Free energy of the spin-½ Ising antiferromagnet in a tilted field on the triangular lattice at T = 3

The infinite triangular lattice has a site at each integer (x,y). Bonds join sites that differ by (1,0), (0,1) or (1,−1). Each site has Pauli matrices X, Y, Z, and H is the sum of ZᵢZⱼ over bonds and −Xᵢ − Zᵢ over sites. Bound f = −T ln tr e^(−H/T) per site.

Bounds are rounded outwards (lower ones down, upper ones up). Gaps and their scale Δ come from the printed numbers, and Δ is rounded up.

Cover the lattice with copies of a tile of N sites. The product of their Gibbs states gives Nf ≤ −T ln tr e^(−H_tile/T) + ⟨cut bonds⟩ (Gibbs–Bogoliubov). For a lower bound, put bonds related by H's symmetries in one class, and divide each coupling in the tile by the share of its class that the tiles keep. H is then the mean of that tiling's symmetric images, and as f is concave in H, Nf is at least the scaled tile's free energy.

The tile 1 = (0,−1), 2 = (0,0), repeated by (1,0) and (0,2), has these levels.
on ↑↑, ↑↓, ↓↑, ↓↓, [−1, −1, −1, 0; −1, −1, 0, −1; −1, 0, −1, −1; 0, −1, −1, 3] gives −2.604, −1, 0.110, 3.494
With them unrounded, the trace is e^(0.86796) + e^(1/3) + e^(−0.0366) + e^(−1.1647) ≈ 5.0537, and the cut bonds add 0.2446, so f ≤ −2.3078. Scaling 1–2 by 6 makes the trace e^(2.1110301) + e^(2) + e^(−1.39557) + e^(−2.71546) ≈ 15.95966, so f ≥ −4.1551.

The tile 1 = (0,0), 2 = (1,0), 3 = (0,1), repeated by (3,0) and (1,1), has these levels.
the characteristic polynomial has the factor E⁴ − 4E³ − 22E² + 36E + 9, and the levels are −3.888, −1 − √2 (×2), −0.221, −1 + √2 (×2), 1.609, 6.500
With them unrounded, the trace is e^(1.296) + 2e^(0.8047) + e^(0.074) + 2e^(−0.138) + e^(−0.536) + e^(−2.17) ≈ 11.645, and the cut bonds add 0.1912, so f ≤ −2.3911. Scaling 1–2, 1–3, 2–3 by 3 makes the trace e^(1.824) + 2e^(1.4714) + 2e^(0.529) + e^(0.349) + e^(−2.10) + e^(−4.07) ≈ 19.859, so f ≥ −2.9887.

The tile 1 = (0,−1), 2 = (1,−1), 3 = (−1,0), 4 = (0,0), repeated by (2,0) and (0,2), has these levels.
−5.367, −4.211, −1 − 2√2, −2.604, −2.493, −1.361, −1 (×2), −0.846, 0.110, 1.572, −1 + 2√2, 2.490, 3.494, 3.634, 9.581
With them unrounded, the trace is e^(1.79) + e^(1.40) + e^(1.28) + e^(0.87) + e^(0.83) + … ≈ 27.19, and the cut bonds add 0.200, so f ≤ −2.4271. Scaling 1–2, 1–3, 1–4, 2–4, 3–4 by 12/5 makes the trace e^(2.69) + e^(2.59) + e^(1.74) + e^(1.62) + e^(1.07) + … ≈ 52.39, so f ≥ −2.9691.

These are the bounds from the most compact tiles found, with times that leave out that search.
N | bonds kept | f ≥ | f ≤ | time
2 | 1 of 6 | −4.1551 | −2.3078 | 0.01 s
3 | 3 of 9 | −2.9887 | −2.3911 | 0.01 s
4 | 5 of 12 | −2.9691 | −2.4271 | 0.01 s
5 | 7 of 15 | −2.9035 | −2.4429 | 0.02 s
6 | 9 of 18 | −2.8778 | −2.4582 | 0.03 s
7 | 12 of 21 | −2.8223 | −2.4799 | 0.04 s
8 | 14 of 24 | −2.8094 | −2.4846 | 0.1 s
9 | 16 of 27 | −2.8022 | −2.4875 | 0.5 s
10 | 19 of 30 | −2.7772 | −2.5033 | 2 s

Now order the sites by y, then x. Give each a shield, a few earlier sites, and let h be its bonds to earlier sites plus its field. By strong subadditivity, f is at least the mean over sites of ⟨h⟩ − T[S(site and shield) − S(shield)]. Each term alone is at least −T ln λmax(R), where R is e^(−h/T) traced over the site.
(0,0) has the earlier neighbours (−1,0), (1,−1), (0,−1), and R has eigenvalues 2.112 (×3), 2.582 (×4), 4.206. Its shield then grows by (2,−1).
So −3 ln(4.206) gives f ≥ −4.31. The Markov entropy decomposition instead minimizes that mean over density matrices that agree wherever their images under H's symmetries overlap, with shields grown to k sites. Its gap to the best tiling's f ≤ −2.5033 is given relative to Δ = 0.573, the most that the best lower bound lets f lie below −T ln 2.
k | unknown averages | f ≥ | gap/Δ | time
3 | 46 | −2.7371 | 41% | 0.09 s
4 | 376 | −2.6522 | 26% | 2 s

These are some uncertified averages in the density matrices that attain those bounds, with a dash where none of them holds the sites.
average | k = 3 | k = 4
⟨ZZ⟩ on (0,0), (1,0) | −0.232 | −0.197
⟨X⟩ on (0,0) | 0.263 | 0.278
⟨Z⟩ on (0,0) | 0.095 | 0.097
⟨ZZ⟩ on (0,0), (2,−1) | 0.932 | 0.295
⟨ZZ⟩ on (−1,0), (2,−1) | – | −0.332
⟨ZZ⟩ on (0,−1), (2,−1) | – | −0.426

With translations as the only lattice symmetry, k = 3 gives −2.7630. For comparison, the high-temperature series −T ln 2 − (5/2)T⁻¹ + 5T⁻² − (197/12)T⁻³ is no bound. It is set beside the bounds on f here.
T | k = 3 ≥ | tiles ≤ | series
12 | −8.551 | −8.458 | −8.501
6 | −4.569 | −4.410 | −4.513
3 | −2.738 | −2.503 | −2.965
3/2 | −1.981 | −1.699 | −5.348
3/4 | −1.728 | −1.440 | −33.878